Is Seidl's plan optimal for three electrons with a softened Coulomb repulsion?

On a continuous line, the unit cells from x = 0 to 10 have constant densities ρ = A 0.05, B 0.15, C 0.3, D 0.45, E 0.55, F 0.55, G 0.45, H 0.3, J 0.15, K 0.05. Pairs at distance d repel with w = 1/√(d² + 4). V is the least mean repulsion of any plan, a joint distribution of the 3 positions with density ρ.

Bounds on V are rounded outwards (lower ones down, upper ones up), and percentages come from the printed numbers. Numbers after “at least” are rounded down, and those after “within” up, as is the constant κ.

With ∫xρ = 15 and ∫x²ρ = 87.00, the mean d² of a pair is at most (87.00 − 225/3) = 12.0, which would need a fixed centre of mass. As w is falling and convex in d², V ≥ 0.750.

The running totals of ρ are 0.05, 0.2, 0.5, 0.95, 1.5, 2.05, 2.5, 2.8, 2.95, 3. Seidl's plan puts particles where they reach t, t + 1 and t + 2, for t uniform in (0, 1), moving linearly through
t | positions | repulsion, at the unrounded positions
0 | 0, 4.09, 5.91 | 0.750
0.05 | 1, 4.18, 6 | 0.822
0.2 | 2, 4.45, 6.33 | 0.890
0.5 | 3, 5, 7 | 0.931
0.8 | 3.67, 5.55, 8 | 0.890
0.95 | 4, 5.82, 9 | 0.822
1 | 4.09, 5.91, 10 | 0.750
Integrating over t gives V ≤ 0.8804811. The plan would be optimal if w were convex in d, but w is concave below d ≈ 1.41. The tangent at d = 2.55 stays under w down to 0, and using it on that stretch makes w convex and gives V ≥ 0.8743005. The two differ because neighbours come within 1.82.

A plan on cell centres becomes a continuous one, with the same distances, when all particles slide together across their cells. This one gives V ≤ 0.8891:
probability | cells | d | repulsion, rounded
0.05 | AEF | 4, 5, 1 | 0.22361 + 0.18570 + 0.44721 = 0.85652
0.15 | BEG | 3, 5, 2 | 0.27735 + 0.18570 + 0.35355 = 0.81660
0.3 | CEG | 2, 4, 2 | 0.35355 + 0.22361 + 0.35355 = 0.93071
0.3 | DFH | 2, 4, 2 | 0.35355 + 0.22361 + 0.35355 = 0.93071
0.15 | DFJ | 2, 5, 3 | 0.35355 + 0.18570 + 0.27735 = 0.81660
0.05 | EFK | 1, 5, 4 | 0.44721 + 0.18570 + 0.22361 = 0.85652

For a lower bound, take any plan and round each coordinate up or down at random, independently and without bias, to a mesh of spacing h. That adds a variance of h²/6 on average, so if w″ ≤ κ the repulsion rises by at most κh²/6 for each pair, or κh²/2 in all. Here w″ peaks at d² = 6, and κ = 0.0253 suffices. Whatever the plan, each cell's weight goes equally to its ends, giving node occupations m. So for any potential u on the nodes, the rounded plan costs at least the mesh bound, Σmu + min(repulsion − Σu), minimized over all their configurations. For h = 1, with an optimal u rounded:
x = 0, 1, 2, 3, 4, 5, 6, 7, 8, 9, 10: m = 0.025, 0.1, 0.225, 0.375, 0.5, 0.55, 0.5, 0.375, 0.225, 0.1, 0.025; u = 0, 0.0813, 0.1954, 0.3096, 0.4411, 0.4586, 0.4411, 0.3096, 0.1954, 0.0813, 0
Rounded down, Σmu is 1.02972 and the minimum is −0.14709, with particles at 3, 5 and 7.

Finer meshes, with upper bounds from sliding plans across cells of side h (the best of which stands for V in gap/V), give
h | nodes | mesh bound | κh²/2, rounded up | V ≥ | V ≤ | gap/V | time
1 | 11 | 0.8826 | 0.0127 | 0.8699 | 0.8891 | 2.2% | 0.02 s
1/2 | 21 | 0.8807 | 0.0032 | 0.8775 | 0.8840 | 0.74% | 0.01 s
1/4 | 41 | 0.88033 | 0.00080 | 0.87953 | 0.88159 | 0.23% | 0.03 s
1/8 | 81 | 0.88047 | 0.00020 | 0.88027 | 0.88074 | 0.053% | 0.09 s
1/16 | 161 | 0.880460 | 0.000050 | 0.880410 | 0.880551 | 0.016% | 0.4 s
1/32 | 321 | 0.8804831 | 0.0000124 | 0.8804707 | 0.8804927 | 0.0025% | 2 s

The best of these bounds are 0.8804707 ≤ V ≤ 0.8804811, so Seidl's plan is within 0.0012%, but not proved optimal. Changing the range in w = 1/√(d² + s), and taking the better of the mesh h = 1/16 and the bounds from Seidl's plan:
s | V ≥ | V ≤ | Seidl's plan | which is
0.25 | 1.1311 | 1.1312 | 1.1312 | optimal, as the tangent at d = 0.64 leaves w unchanged at all its distances
1 | 1.0607 | 1.0608 | 1.0608 | optimal, as the tangent at d = 1.28 leaves w unchanged at all its distances
9 | 0.72004 | 0.72010 | 0.72343 | too high by at least 0.46%
36 | 0.44181 | 0.44183 | 0.44607 | too high by at least 0.95%